Grand potential of free fermions on the bow-tie lattice with two types of bond at T = 1

The infinite bow-tie lattice has sites A and B in each cell (r₁,r₂). With a bare letter meaning cell 0, the bonds of type 1 are the translates of A–A(1,0), A–B and A–B(−1,0); those of type 2 are the translates of A–B(0,−1) and A–B(−1,−1). Spinless fermions hop with the one-particle matrix h, whose elements are −3 on type 1 and −1 on type 2, at zero chemical potential. With Boltzmann's constant 1, bound W = −T ln 2 − Ω, where Ω is the grand potential per site.

Bounds are rounded outwards (lower ones down, upper ones up), and the gaps between them come from the printed numbers.

Over h's eigenvalues ε, Ω = ⟨ε⟩/2 − T⟨ln 2cosh(ε/2T)⟩. So W is the mean of g(x) = ln cosh((1/2)√x) over the spectrum of x = h². As a sum of T ln(1 + x/ν²) over Matsubara frequencies ν, g has derivatives of alternating sign. The absolute entries of h map the site weights (3, 2) to (34, 24), at most 12 times as much, so x ≤ 144.

Summing the squares in a row of hᵏ gives the diagonal of h²ᵏ.
At A, h²: 4×3² + 2×1² = 38; h⁴: 38² + 2×10² + 6×9² + 2×6² + 8×3² = 2274; h⁶: 2×201² + 2×153² + 120² + 2×75² + 4×60² + 6×36² + 2×28² + 6×27² + 4×18² + 6×9² + 2×3² = 183188.
At B, h²: 2×3² + 2×1² = 20; h⁴: 20² + 2×10² + 4×9² + 2×6² + 8×3² = 1068; h⁶: 2×153² + 2×75² + 5×60² + 2×30² + 2×28² + 4×27² + 6×18² + 10×9² + 2×3² = 85124.

For k = 0, 1, …, the moments mₖ = ⟨xᵏ⟩ begin 1, 29, 1671, 134156, 12857335, 1349122824, 148873372584, 16956557714244. The means of (144 − x)xᵏ begin 115, 2505, 106468, 6461129, 502333416, 45400314072.

A Gauss, Radau or Lobatto rule replaces the spectrum by a few weighted nodes with the same moments up to order K, fixing none, one or both ends of x's range as nodes. The others are the roots of a polynomial that is orthogonal under the weight which vanishes at those ends. The rule integrates a Hermite interpolant of g, whose remainder has one sign, so rules with a node at 0 give lower bounds and the others upper bounds.
K = 1: Lobatto gives (115/144) g(0) + (29/144) g(144), so W ≥ 1.068.
   Gauss gives g(29), so W ≤ 2.005.
K = 2: Radau gives (830/1671) g(0) + (841/1671) g(1671/29), so W ≥ 1.561.
   Radau gives 0.94095 g(501/23) + (166/2811) g(144) ≈ 1.5524 + 0.3134, so W ≤ 1.866.
K = 3: Lobatto gives 0.3893 g(0) + 0.5807 g(42.50) + 0.03000 g(144) ≈ 0 + 1.491 + 0.159, so W ≥ 1.650.
   Gauss, from the roots of 830x² − 85697x + 1098283, gives 0.8088 g(14.99) + 0.1912 g(88.26) ≈ 1.022 + 0.766, so W ≤ 1.788.
K = 4: Radau, from the roots of x² − 135.38x + 3174.8, gives 0.2897 g(0) + 0.6095 g(30.18) + 0.1008 g(105.2) ≈ 0 + 1.254 + 0.447, so W ≥ 1.701.
   Radau, from the roots of 852685x² − 68046785x + 692813303, gives 0.7182 g(11.98) + 0.2650 g(67.82) + 0.01683 g(144) ≈ 0.7673 + 0.9076 + 0.0893, so W ≤ 1.765.

Gaps are relative to the last row's midpoint, W ≈ 1.73, and some odd K are skipped.
K | W ≥ | W ≤ | gap/W
5 | 1.711 | 1.743 | 1.8%
6 | 1.719 | 1.736 | 0.98%
7 | 1.7221 | 1.7301 | 0.46%
8 | 1.7245 | 1.7288 | 0.25%
10 | 1.7259 | 1.7272 | 0.075%
12 | 1.72620 | 1.72655 | 0.020%
14 | 1.726302 | 1.726400 | 0.0057%
16 | 1.726329 | 1.726359 | 0.0017%
18 | 1.7263371 | 1.7263459 | 0.00051%
20 | 1.7263398 | 1.7263425 | 0.00016%
These rules and 20 exact moments took 0.2 s. The high-temperature series begins with about 3.625 − 8.703 + 46.58 − 338.8 ≈ −297.3, with growing terms. At K = 8, knowing only x ≤ 288 gives W ≤ 1.7295, and having no ceiling W ≤ 1.7301, which multiply the gap by 1.2 and 1.3.

Now reverse the hopping's sign on the A–B(−1,0) bonds.
At A, h²: 4×3² + 2×1² = 38; h⁴: 38² + 6×9² + 2×8² + 8×3² = 2130; h⁶: 2×201² + 2×141² + 96² + 4×48² + 2×39² + 4×27² + 4×18² + 6×9² + 2×8² + 4×3² = 146900.
At B, h²: 2×3² + 2×1² = 20; h⁴: 20² + 4×9² + 2×8² + 8×3² = 924; h⁶: 2×141² + 2×60² + 3×48² + 2×39² + 2×27² + 2×24² + 10×9² + 2×8² + 4×3² = 60500.
The moments become 1, 29, 1527, 103700, 7996471, 658741824, …, first differing at m₂. With the same K for both models, it takes K = 6 to prove that this lowers Ω, by W ≥ 1.751 against the old bound, W ≤ 1.736.